Delsarte–Yudin and Cohn–Woo three-point bounds for 11 axes on ℝP⁶ with the Yukawa repulsion exp(−1.5r)/r

N = 11 undirected axes in ℝ⁷ act as classical particles. Two at an angle θ have the distance r = sin θ. The energy E sums exp(−1.5r)/r over all 55 pairs, and E₀ is its minimum.

Bounds are rounded outwards (lower ones down, upper ones up). The percentages that pairs and triples leave or close come from the printed bounds.

Write exp(−1.5r)/r as f(t), with t = cos²θ. The zonal polynomials of ℝP⁶ are P₁ = (7t − 1)/6, P₂ = (33t² − 18t + 1)/16, P₃ = (143t³ − 143t² + 33t − 1)/32, P₄ = (4199t⁴ − 6188t³ + 2730t² − 364t + 7)/384, … By the addition theorem, each structure factor S_k = 1 + (2/11) Σ_pairs P_k(t) is a sum of squares. For h = Σ c_k P_k,
E = 60.5 c₀ − 5.5 h(1) + Σ_pairs (f − h) + 5.5 Σ_(k≥1) c_k S_k,
so E₀ ≥ 60.5 c₀ − 5.5 h(1) if h ≤ f and c₁, c₂, … ≥ 0.

Where should h touch f? The uniform moments are ⟨t^j⟩ = 1/7, 1/21, … If S₁ to S_m vanished, a particle's 10 partners would have Σ t^j = 11⟨t^j⟩ − 1 = 4/7, −10/21, … up to j = m. Rule m, the Gauss or Radau quadrature for these sums, puts w partners at each root t of a polynomial. As f's derivatives are nonnegative, its Hermite interpolant there is an h ≤ f. Each has c_k ≥ 0, and proves E₀ ≥ 5.5 Σ w f. The last column is the rule's own 1 + Σ w P_(m+1)(t), which no real configuration can make negative. All entries are calculated from the unrounded t and w.
m | polynomial | t (w) | f(t) | lower bound | S_(m+1)
1 | 35t − 2 | 2/35 (10) | 0.2400 | 13.2003 | 1.0
At m = 2, the rule has a root outside (0, 1). Rule 1 has S₃ = 1.1, S₄ = 0.84, S₅ = 1.1, S₆ = 0.92, S₇ = 1.0, and nothing negative up to k = 12, so by duality those degrees add nothing.

The tangent at t = 0.05 is, to 6 decimals,
h = 0.237789 + 0.308127(t − 0.05)
= 0.222382 + 0.308127t
= 0.266401 + 0.264109 P₁.
Here f − h = (t − 0.05)² f⁽²⁾(ξ)/2 ≥ 0, h(1) = 0.53051 and E₀ ≥ 13.199.

Rule 1 needs equiangular axes with Σ_z (x·z)(z·y) = (11/7) x·y. Among the 9 triangles on a pair, positive minus negative products of cosines would number (−3/7)/√t = −1.7928, so 3.6036 would be positive, which isn't an integer. About one particle, each of its partners would see others at azimuthal cosines 0.193 (×3.604), −0.314 (×5.396), so (from the unrounded values) their structure factors on S⁵ would start 0, 0, 1.37, 0.99, 0.92, 1.22.

For three distinct particles x, y, z let u = x·y, v = x·z, p = y·z − uv and q = (1 − u²)(1 − v²). The zonal polynomials of the azimuths about x become Q₀ = 1, Q₁ = p, Q₂ = (6p² − q)/5, Q₃ = (8p³ − 3pq)/5, Q₄ = (80p⁴ − 48p²q + 3q²)/35, Q₅ = (24p⁵ − 20p³q + 3pq²)/7, … Averaged over triples, for i, j of the parity of k, M_k[i, j] = 9⟨u^i v^j Q_k⟩ + ⟨u^(i+j) (1 − u²)^k⟩ is positive semidefinite, by the same addition theorem, and the Gram determinant requires q ≥ p². A semidefinite program adds this up to total degree D, and interval arithmetic verifies its bound (D = 20 lost precision and is left out).
D | moments | nearest shells t (w) with w > 0.06, uncertified | lower bound | seconds
8 | 14 | 0.06 (10) | no gain | 0.2
12 | 33 | 0.06 (10) | no gain | 0.4
16 | 63 | 0.06 (10) | no gain | 0.99

The best of 1000 numerical descents has, numerically, 3 kinds of site (4 + 4 + 3). Its pairs lie at t = 0 (×3), 0.018 (×6), 0.049 (×12), 0.053 (×4), 0.065 (×12), 0.071 (×6), 0.087 (×12), where f = 0.2231, 0.2281, 0.2376, 0.2387, 0.2423, 0.2443, 0.2495 (at the unrounded t). Its verified energy gives 13.2003 ≤ E₀ ≤ 13.2122. Random positions average 15.890, so the correlation energy (the amount that the upper bound saves) is 2.678. Pairs alone leave 0.44% of the correlation energy. Triples close 0% of that at D = 8, 0% at D = 12 and 0% at D = 16, leaving 0.44%.